Torsional levels of 4-fluoroanisole

Let φ be the C–C–O–C dihedral angle of 4-fluoroanisole (SMILES COc1ccc(F)cc1). In cm⁻¹, on 2π-periodic functions,

H = −(d/dφ)F(d/dφ) + V, F = 1.1 + 0.06 cos 2φ,
V = 550 − 452 cos 2φ − 119 cos 4φ + 14 cos 6φ + 7 cos 8φ.

V was fitted to MP2/def2-TZVP energies along a relaxed scan (rms error 4 cm⁻¹), and F to the inverse reduced moment of inertia; the rounded numbers define H. Let E₀ < E₁ < … be the levels whose states are even in φ and have period π. Bound the ground level E₀ and the spacings above it, and find what they prove about the shape of 4-fluoroanisole. All claims are about this model, not about experiment.

Bounds, including derived ones, the tabulated min U and any figure marked "at least" or "at most", are rounded outwards (lower ones down, upper ones up). Percentages come from the printed numbers.

Between 0° and 90°, V peaks at 76° (878.5). The well at 0° has V = 0.0000 and V″ = 2760.000, so its harmonic quantum is √(2·1.160000·2760.000) = 80.0200 and its harmonic ground level 40.0100. The well at 90° has V = 876.0000 and V″ = 152.0000, so its harmonic quantum is √(2·1.040000·152.0000) = 17.7809 and its harmonic ground level 884.8905.

For any S(φ), Barta's inequality with exp S gives E₀ ≥ min U, where U = V − (FS′)′ − FS′². A cosine series S makes U a polynomial in cos 2φ, whose minimum is checked by Sturm's theorem.

S = 8.54 cos 2φ gives U ≈ 389.550 − 418.800 cos 2φ + 43.499 cos 4φ + 18.376 cos 6φ + 7.000 cos 8φ, with the minimum 39.167 at 7°.

S = 11.939 cos 2φ − 0.8272 cos 4φ gives a U with the minima 40.0274 at 6° and 40.0317 at 31°.

S = 11.524887 cos 2φ − 0.644832 cos 4φ − 0.03491 cos 6φ gives a U with the minima 40.04912 at 5° and 40.04919 at 16°.

cosines in S | best min U found | distance to the upper bound 40.050217, relative to the zero-point energy 40.1 | time
1 | 39.16 | 2.2% | 90 ms
2 | 40.027 | 0.058% | 100 ms
3 | 40.0491 | 0.0028% | 200 ms
4 | 40.050202 | 3.7×10⁻⁵% | 300 ms

Excited levels need another argument. Keep cos mφ for even m ≤ M. Within the omitted waves H ≥ 1.04m², and only the first 4 of them couple back, so a finite matrix bounds every level from below. That floor passes E₇ only from m ≈ √(884.7/1.04) = 29.2. The upper ends are Ritz values, and the results after this table use M = 48. Rows that would repeat the one above are left out.

M | E₀ | E₇ | time
18 | [40.0458, 40.0528] | [703, 938] | 10 ms
24 | [40.050216, 40.050217] | [810, 891] | 20 ms
30 | [40.050216, 40.050217] | [883.7, 884.8] | 10 ms
36 | [40.050216, 40.050217] | [884.65231, 884.65243] | 20 ms
42 | [40.050216, 40.050217] | [884.652373, 884.652374] | 30 ms

In this table Barta's bound with 4 cosines is passed at M = 24. The lowest harmonic level, 40.0100, is too low by at least 0.040.

With E₁ in [200.1518, 200.1519], the spacing E₁ − E₀ is 160.10 to 160.11. The same truncation works in the other sectors, where the bounds are subtracted before rounding. Among sin mφ with even m, the lowest level is 80.222 to 80.223 above E₀. Among cos mφ with odd m, the lowest level is at most 5×10⁻¹⁰ above E₀. Among sin mφ with odd m, the lowest level is 80.222 to 80.223 above E₀. E₀ is about 838.4 below the lowest peak, at 76°.

Which levels belong to the well at 90°? A Ritz vector's residual, over the certified distance to the neighbouring levels, bounds the error in any probability (Davis–Kahan), here by 2×10⁻⁶. The weights from 76° to 90°, with its symmetric images, are:

level | energy | weight
E₀ | [40.050216, 40.050217] | ≤ 0.001
E₁ | [200.1518, 200.1519] | ≤ 0.001
E₂ | [356.4128, 356.4129] | ≤ 0.001
E₃ | [504.5344, 504.5345] | ≤ 0.001
E₄ | [640.4064, 640.4065] | ≤ 0.001
E₅ | [758.9376, 758.9377] | ≤ 0.001
E₆ | [850.9068, 850.9069] | [0.015, 0.016]
E₇ | [884.652373, 884.652374] | [0.650, 0.651]

So E₇ is the first of these levels to lie mostly in that range. But it is above the well's rim, 878.5, so it is not a separate conformer.

Gaps and ratios use the printed bounds unless stated. Intermediate decimals and uncertified values are each rounded from full precision, but the harmonic levels use the printed ones.